The one-dimensional soft-Coulomb model of H₄⁺

Three electrons on a continuous line repel by w(r) = 1/√(r² + 1), in atomic units. Fixed nuclei of charges 1, 1, 1 and 1 at x = −4.5, −1.5, 2.5 and 4.5 attract each with v(x) = −1/√((x + 4.5)² + 1) − 1/√((x + 1.5)² + 1) − 1/√((x − 2.5)² + 1) − 1/√((x − 4.5)² + 1). E is the lowest doublet, and E′ the second doublet. Nuclear repulsion is not included.

Bounds, including those on v, orbital energies and Onsager's cost, are rounded outwards (lower ones down, upper ones up). Gaps and the percentage recovered come from the printed numbers.

Cutting the line at ±13 with Neumann conditions can only lower E, and v ≥ −0.338 outside. With one, two or three electrons out there, their repulsion dropped and the rest bounded as below, the energy is at least −2.874 − 0.338 = −3.212, −1.606 − 2 × 0.338 = −2.282 or −3 × 0.338 = −1.014. So a lower bound for |x| < 13 holds on the whole line, up to −3.212.

At the nuclei, v(−4.5) = −1 − 1/√10 − 1/√50 − 1/√82 = −1.568, v(−1.5) = −1/√10 − 1 − 1/√17 − 1/√37 = −1.723, v(2.5) = −1/√50 − 1/√17 − 1 − 1/√5 = −1.831 and v(4.5) = −1/√82 − 1/√37 − 1/√5 − 1 = −1.722. Inside the cuts, orbitals 1 to 5 have energies of at least −1.606, −1.463, −1.249, −1.124, −0.847. Dropping w gives E ≥ −2 × 1.606 − 1.463 = −4.675.

Onsager: w is positive definite, so the three electrons with countercharges 0.6, 0.7, 0.8 and 0.6 at −4.5, −1.5, 2.5 and 4.5 have energy ≥ 0, self-terms included. In place of their repulsion, v becomes −0.4/√((x + 4.5)² + 1) − 0.3/√((x + 1.5)² + 1) − 0.2/√((x − 2.5)² + 1) − 0.4/√((x − 4.5)² + 1), at a cost of ½(3 + 0.6² + 0.7² + 0.8² + 0.6²)w(0) + 0.48w(2) + 0.42w(3) + 0.56w(4) + 0.42w(6) + 0.48w(7) + 0.36w(9) ≤ 3.085. The new levels inside the cuts give E ≥ −2 × 0.467 − 0.426 − 3.085 = −4.445, recovering 23% of w's effect (about 0.980).

A preliminary trial state gives E ≤ −3.69. Bazley's inequality w ≥ P[P(w + c)⁻¹P]⁻¹P − c holds for any projection P and shift c > 0. If P keeps the orbital products with energy under the cutoff −3.69 + 3c, all others stay at or above −3.69, and a finite matrix gives the bound. Projected singly, the pairs in the orbitals (1,1,2), even or odd under exchange, would trade means for harmonic means:
pair | number | ⟨w⟩ | 1/⟨1/(w + 0.05)⟩ − 0.05
(1,1) even | 1 | 0.643 | 0.536
(1,2) odd | 1.5 | 0.258 − 0.039 ≈ 0.219 | 0.195
(1,2) even | 0.5 | 0.258 + 0.039 ≈ 0.297 | 0.223
First order is about −4.675 + 0.643 + 1.5 × 0.219 + 0.5 × 0.297 ≈ −3.555. The cutoff −3.54 keeps 38 doublets and gives −3.703. The best trial state's main configurations in the first eight orbitals have these uncertified weights.
orbitals | energy | in that matrix's lowest state | in the best trial state
(1,1,2) | −2 × 1.606 − 1.463 = −4.675 | 0.6793 | 0.6495
(1,1,3) | −2 × 1.606 − 1.249 = −4.461 | 0.1430 | 0.1388
(1,1,4) | −2 × 1.606 − 1.124 = −4.336 | 0.0411 | 0.0412
(1,2,4) | −1.606 − 1.463 − 1.124 = −4.193 | 0.0332 | 0.0361
(1,2,2) | −1.606 − 2 × 1.463 = −4.532 | 0.0266 | 0.0359
(1,2,5) | −1.606 − 1.463 − 0.847 = −3.916 | 0.0124 | 0.0170
(2,2,3) | −2 × 1.463 − 1.249 = −4.175 | 0.0136 | 0.0162
all others | – | 0.0508 | 0.0653

Rayleigh–Ritz with walls at ±13 gives upper bounds, and gaps are relative to w's effect, 0.980.
c | cutoff | Neumann states | lower | upper | gap | time
0.05 | −3.54 | 38 | −3.703 | −3.690 | 1.3% | 50 ms
0.2 | −3.09 | 93 | −3.6979 | −3.6938 | 0.42% | 70 ms
0.5 | −2.19 | 313 | −3.6960 | −3.6947 | 0.13% | 0.13 s
1 | −0.69 | 1116 | −3.69529 | −3.69500 | 0.030% | 1.0 s
So −3.69529 ≤ E ≤ −3.69500. The trial state has ⟨Σw⟩ ≈ 0.840 and largest natural occupations 1.869, 0.995, 0.100, 0.027, with 0.644, 0.622, 0.953 and 0.781 electrons nearest to x = −4.5, −1.5, 2.5 and 4.5.

The same method encloses the other state.
state | bound without w (inside the cuts) | main orbitals and weight | lower | upper | minus E
second doublet | −4.532 | (1,2,2), 60% | −3.63888 | −3.63871 | [0.05612, 0.05658]

Moving the four nuclei gives:
spacings | nuclear repulsion | that plus E | E′ − E
2, 3, 1 | 2.0736 | [−2.2840, −2.2825] | [0.1309, 0.1336]
2.5, 3.5, 1.5 | 1.6935 | [−2.30635, −2.30537] | [0.08931, 0.09099]
3, 4, 2 | 1.422229 | [−2.27307, −2.27277] | [0.05612, 0.05658]
3.5, 4.5, 2.5 | 1.2233 | [−2.22091, −2.22026] | [0.02995, 0.03103]
4.5, 5.5, 3.5 | 0.9543 | [−2.13060, −2.13050] | [0.00629, 0.00653]
So along this path the total has a local minimum between (2, 3, 1) and (3, 4, 2).